Free energy of the Ising model with couplings of both signs in a field on the trillium lattice with two types of bond

The infinite trillium lattice has sites A, B, C and D in each cell (x,y,z). With a bare letter meaning cell 0, the bonds of type 1 are the translates of A–C, A–C(0,0,−1), A–D(0,1,−1), A–D(1,1,−1), B–C, B–C(−1,0,0), B–D and B–D(0,0,−1); those of type 2 are the translates of A–B, A–B(0,1,0), C–D(1,0,0) and C–D(1,1,0). Each site has a spin + or −, and δᵢⱼ is 1 for equal spins and 0 otherwise, while uᵢ is 1 for + and 0 for −. The Boltzmann weight has a factor (8/7)^δᵢⱼ for each bond of type 1, (2/3)^δᵢⱼ for each bond of type 2 and (3/2)^uᵢ for each site. Up to a shift of the energy's zero, that is H = −ΣJσᵢσⱼ − hΣσᵢ with βJ₁ = 0.067, βJ₂ = −0.203 and βh = 0.203. Z sums these weights on a box of N sites with free boundaries. Bound p = lim (ln Z)/N, which is −βf per site.

Bounds are rounded outwards (lower ones down, upper ones up). Gaps and percentages come from the printed numbers.

Give the states +, − independent probabilities (7/12, 5/12) on every site. By Gibbs–Bogoliubov, p is at least any state's entropy plus its mean log weight, here 0.6792 + (37/36) ln(8/7) + (37/72) ln(2/3) + (7/12) ln(3/2), so p ≥ 0.8445.

Order the sites by z, then y, then x, then letter, and write the weight as a product of one factor W per site, which depends on that site and on a few earlier ones, its shield. Summing over the last site turns its W into a number R(shield), and so on backwards, so each site multiplies Z by between min R and max R. Moving a positive factor from some sites in one W to their translates in another leaves p unchanged, and can make R more even. Each site is numbered 0, and its shield 1, 2, … is the first k of its list, but always includes those before the semicolon, with which it interacts.
A: D(1,1,−1), D(0,1,−1), C(0,0,−1); A(0,−1,0), C(−1,0,0), D(0,0,−1), C(0,−1,0), D(0,2,−1), D(1,2,−1), C(0,1,−1)
B: A, C(−1,0,0), A(0,−1,0), D(0,0,−1); C(−1,−1,0), C(0,−1,0), A(1,−1,0), D(1,0,−1), D(−1,0,0), D(1,1,−1)
C: B, A; C(0,−1,0), A(1,−1,0), D(1,0,−1), D(1,1,−1), C(−1,0,0), C(1,−1,0), D(2,1,−1), C(1,0,−1)
D: B, C(−1,0,0), C(−1,−1,0); C(0,−1,0), D(−1,0,0), C, D(0,−1,0), D(−1,−1,0), D(1,−1,0), C(0,−2,0)

With nothing moved, only the sites that interact with site 0 matter.
A: W = (8/7)^(δ₀₁ + δ₀₂ + δ₀₃) · (3/2)^u₀, so R(+++) = 768/343 + 1 = 1111/343, R(++−) = R(+−+) = R(−++) = 96/49 + 8/7 = 152/49, R(+−−) = R(−+−) = R(−−+) = 12/7 + 64/49 = 148/49, R(−−−) = 3/2 + 512/343 = 2053/686.
B: W = (8/7)^(δ₀₂ + δ₀₄) · (2/3)^(−u₀ + δ₀₁ + δ₀₃), so R(++++) = R(+−−−) = R(−−+−) = 128/147 + 1 = 275/147, R(++−+) = R(+−+−) = R(−+++) = 64/49 + 2/3 = 290/147, R(−+−+) = 96/49 + 4/9 = 1060/441, R(−+−−) = R(−−−+) = 12/7 + 32/63 = 20/9, R(−−−−) = 3/2 + 256/441 = 1835/882, and otherwise R = 40/21.
C: W = (8/7)^(δ₀₁ + δ₀₂) · (3/2)^u₀, so R(++) = 96/49 + 1 = 145/49, R(+−) = R(−+) = 12/7 + 8/7 = 20/7, R(−−) = 3/2 + 64/49 = 275/98.
D: W = (8/7)^δ₀₁ · (2/3)^(−u₀ + δ₀₂ + δ₀₃), so R(+++) = R(−+−) = R(−−+) = 16/21 + 1 = 37/21, R(++−) = R(+−+) = R(−++) = 8/7 + 2/3 = 38/21, R(+−−) = 12/7 + 4/9 = 136/63, R(−−−) = 3/2 + 32/63 = 253/126.
Hence 2053/686 × 275/147 × 275/98 × 37/21 ≤ e^(4p) ≤ 1111/343 × 1060/441 × 145/49 × 136/63, and 0.830 ≤ p ≤ 0.977.

At k = 2, move factors from 3,4 of B to 0,2 of A; 1,2 of D to 0,2 of B; 1 of B to 0 of A; 3 of B to 0 of A; 2 of D to 0 of C and 3 of D to 0 of C.
A: W = (8/7)^(δ₀₁ + δ₀₂ + δ₀₃) · (3/2)^u₀ · (25/26)^δ₀₂ · (10/11)^u₀ · (9/10)^u₀, so R(+++) = 1.762 + 1 = 2.762, R(++−) = R(−++) = 1.541 + 1.143 = 2.684, R(+−+) = 1.603 + 1.099 = 2.702, R(+−−) = R(−−+) = 1.40260 + 1.25589 ≈ 2.658, R(−+−) = 1.349 + 1.306 = 2.655, R(−−−) = 1.2273 + 1.4353 ≈ 2.663.
B: W = (8/7)^(δ₀₂ + δ₀₄) · (2/3)^(−u₀ + δ₀₁ + δ₀₃) · (26/25)^δ₃₄ · (31/32)^δ₀₂ · (11/10)^u₁ · (10/9)^u₃, so R(++++) = 2.343, R(+++−) = 2.299, R(++−+) = 2.125, R(++−−) = 2.138, R(+−++) = 0.9685 + 1.4073 ≈ 2.376, R(+−+−) = 2.361, R(+−−+) = 2.069, R(+−−−) = 2.109, R(−+++) = 2.233, R(−++−) = 2.077, R(−+−+) = 2.342, R(−+−−) = 2.255, R(−−++) = 2.174, R(−−+−) = 1.111 + 0.937 = 2.048, R(−−−+) = 2.206, R(−−−−) = 2.145.
C: W = (8/7)^(δ₀₁ + δ₀₂) · (3/2)^u₀ · (9/10)^u₀ · (12/13)^u₀, so R(++) = 1.628 + 1 = 2.628, R(+−) = R(−+) = 1.424 + 1.143 = 2.567, R(−−) = 1.246 + 1.306 = 2.552.
D: W = (8/7)^δ₀₁ · (2/3)^(−u₀ + δ₀₂ + δ₀₃) · (32/31)^δ₁₂ · (10/9)^u₂ · (13/12)^u₃, so R(+++) = 0.9467 + 1.2425 ≈ 2.189, R(++−) = 2.075, R(+−+) = 1.960, R(+−−) = 2.159, R(−++) = 2.178, R(−+−) = 1.111 + 0.847 = 1.958, R(−−+) = 1.970, R(−−−) = 2.073.
Hence, rounding outwards, 2.654 × 2.048 × 2.552 × 1.957 ≤ e^(4p) ≤ 2.762 × 2.376 × 2.628 × 2.190, and 0.825 ≤ p ≤ 0.908.

At k = 5, move factors from 1,3 of B to 0,4 of A; 3,4 of B to 0,2 of A; 1,2 of D to 0,2 of B; 2,3 of D to 0,3 of C; 1 of B to 0 of A; 3 of B to 0 of A; 2 of D to 0 of C and 3 of D to 0 of C.
A: W = (8/7)^(δ₀₁ + δ₀₂ + δ₀₃) · (3/2)^u₀ · (19/18)^δ₀₄ · (21/22)^δ₀₂ · (11/12)^u₀ · (9/10)^u₀. The 32 sums run from R(−+−−+) = 1.350 + 1.379 = 2.729 to R(+++++) = 1.861 + 1 = 2.861.
B: W = (8/7)^(δ₀₂ + δ₀₄) · (2/3)^(−u₀ + δ₀₁ + δ₀₃) · (18/19)^δ₁₃ · (22/21)^δ₃₄ · (36/37)^δ₀₂ · (12/11)^u₁ · (10/9)^u₃. The 32 sums run from R(−−−−+) = 1.4887 + 0.5606 ≈ 2.049 to R(−++++) = 1.479 + 0.776 = 2.255.
C: W = (8/7)^(δ₀₁ + δ₀₂) · (3/2)^u₀ · (17/16)^δ₀₃ · (9/10)^u₀ · (12/13)^u₀. The 32 sums run from R(−−+++) = 1.324 + 1.306 = 2.630 to R(+++++) = 1.729 + 1 = 2.729.
D: W = (8/7)^δ₀₁ · (2/3)^(−u₀ + δ₀₂ + δ₀₃) · (37/36)^δ₁₂ · (16/17)^δ₂₃ · (10/9)^u₂ · (13/12)^u₃. The 32 sums run from R(−−−++) = 1.451 + 0.491 = 1.942 to R(++−++) = 1.305 + 0.761 = 2.066.
Hence, rounding outwards, 2.728 × 2.049 × 2.630 × 1.942 ≤ e^(4p) ≤ 2.862 × 2.256 × 2.730 × 2.067, and 0.837 ≤ p ≤ 0.899.

Next, arbitrary moved factors are optimized for each side separately, the lower one by a local search. The upper bound is then the Markov entropy decomposition, which replaces the entropy per site by that of a site given its shield. Gaps are relative to Δ = p − 0.8267, the gain over uniformly random states, which is 0.0405 at the midpoint of the best bounds.
k | shield states | p ≥ | p ≤ | gap/Δ | time
2 | 36 | 0.850 | 0.888 | 94% | 0.2 s
3 | 40 | 0.854 | 0.883 | 72% | 0.2 s
4 | 64 | 0.858 | 0.876 | 44% | 0.2 s
5 | 128 | 0.8626 | 0.8714 | 22% | 0.2 s
6 | 256 | 0.8653 | 0.8690 | 9.1% | 0.2 s
7 | 512 | 0.8656 | 0.8688 | 7.9% | 0.4 s
8 | 1,024 | 0.8658 | 0.8685 | 6.7% | 0.7 s
9 | 2,048 | 0.8660 | 0.8684 | 5.9% | 2 s
10 | 4,096 | 0.8664 | 0.8679 | 3.7% | 5 s

The Bethe approximation, 0.8680, lies 0.25% of Δ above the best upper bound. At k = 7, the upper bound is 0.977 with nothing moved, 0.9051 with one-site factors, 0.8693 with pairs and 0.8688 with triples, as with all factors.

The local distribution that attains the k = 10 upper bound has, uncertified, ⟨δᵢⱼ⟩ = 0.542 on type 1, ⟨δᵢⱼ⟩ = 0.418 on type 2 and ⟨uᵢ⟩ = 0.581, against 0.514, 0.514 and 0.583 in the product state. With the weight (3/2)^(uᵢ) changed to w^(uᵢ), w = 15/11 gives p ≤ 0.8135 and w = 33/20 gives p ≤ 0.9242. As p is convex in ln w, with slope ⟨uᵢ⟩, chords to p ≥ 0.8664 prove 0.555 ≤ ⟨uᵢ⟩ ≤ 0.607, averaged over sites.